A renormalized lower bound for the spin-½ XY chain with a field along z

Each site n ∈ ℤ has a spin Sₙ of length ½ (ħ = 1), and

H = Σₙ [−SˣₙSˣₙ₊₁ − 0.5 (SʸₙSʸₙ₊₁ + Sᶻₙ)].

Bound the ground-state energy per site, e, by consistent marginals that a matrix-product tensor compresses.

Bounds are rounded outwards (lower ones down, upper ones up). Gaps come from the printed numbers.

Take the matrix-product state with A(↑) = [[20, 4], [−4, 10]] and A(↓) = [[−12, 5], [−5, 4]]. On the entries 11, 12, 22 of a symmetric M, its transfer map M → ΣAMAᵀ is [[544, 40, 41], [−20, 111, 60], [41, −120, 116]], with leading eigenvalue 547.00. Contracting with the left and right fixed points [[0.906, 0.029], [0.029, 0.094]] and [[0.906, −0.029], [−0.029, 0.094]] (shown rounded) gives ⟨SˣₙSˣₙ₊₁⟩ = 0.1894, ⟨SʸₙSʸₙ₊₁⟩ = 0.0413 and ⟨Sᶻₙ⟩ = 0.2148, so e ≤ −0.3174. Bond dimension χ = 16 gives e ≤ −0.317530. The best product state found has −0.312500, which puts the correlation energy at about 0.005030. Gaps to −0.317530, in brackets below, are fractions of that.

Minimizing the energy over density matrices of a window whose left and right marginals agree gives e ≥ −0.37501 on 2 sites (11×), −0.343 on 3 (506%), −0.3273 on 4 (194%), −0.3202 on 5 (53%), −0.3188 on 6 (25%), −0.3188 on 7 (25%) and −0.31831 on 8 (16%), the last in 13 s.

Beyond six sites, keep only ω = (1⊗W⊗1)ρ(1⊗W⊗1)ᵀ, of side 4χ², where W sends the inner spins to the product of their matrices: ↑↑ → [[384, 120], [−120, 84]], ↑↓ → [[−260, 116], [−2, 20]], ↓↑ → [[−260, 2], [−116, 20]], ↓↓ → [[119, −40], [40, −9]], and so on. If R and L multiply in one more spin's matrix on the right and on the left, the next length's ω′ ⪰ 0 has tr_right ω′ = (1⊗R)ω(1⊗R)ᵀ and tr_left ω′ = (L⊗1)ω(L⊗1)ᵀ. The state is also averaged over the rotation by π about z, which the six-site ρ must respect. The true state meets all these conditions whatever the tensor, so each entry below is a lower bound on e. A column ends when it stalls, closes the gap or grows costly.

sites | side of ρ | the tensor above | a χ = 3 tensor with energy −0.317528 | a χ = 4 tensor with energy −0.317529
8 | 256 | −0.31831 (16%), 0.2 s | −0.31831 (16%), 0.5 s | −0.31831 (16%), 3 s
12 | 4096 | −0.31777 (4.8%), 0.4 s | −0.31764 (2.2%), 2 s | −0.31764 (2.2%), 16 s
16 | 65536 | −0.31775 (4.4%), 0.5 s | −0.317551 (0.42%), 3 s | −0.317548 (0.36%), 23 s
24 | 2²⁴ | −0.31775 (4.4%), 0.9 s | −0.317540 (0.20%), 4 s | −0.317533 (0.060%), 54 s
32 | 2³² | not run | −0.317540 (0.20%), 8 s | not run

Compression leaves a gap of 0.000003 at best in this table, 260 times smaller than the 0.000780 of eight full sites. A random χ = 2 tensor gives −0.31829 (15%) on 12 sites. Altogether −0.317533 ≤ e ≤ −0.317530. The lower bound comes from the table's entry for 24 sites and χ = 4, and the upper from the state with χ = 16, by separate certificates that are not printed.

uncertified mean | optimum on 24 sites, χ = 4 | a trial state of large χ
SˣₙSˣₙ₊₁ | 0.1898 | 0.1898
SʸₙSʸₙ₊₁ | 0.0399 | 0.0399
Sᶻₙ | 0.2156 | 0.2157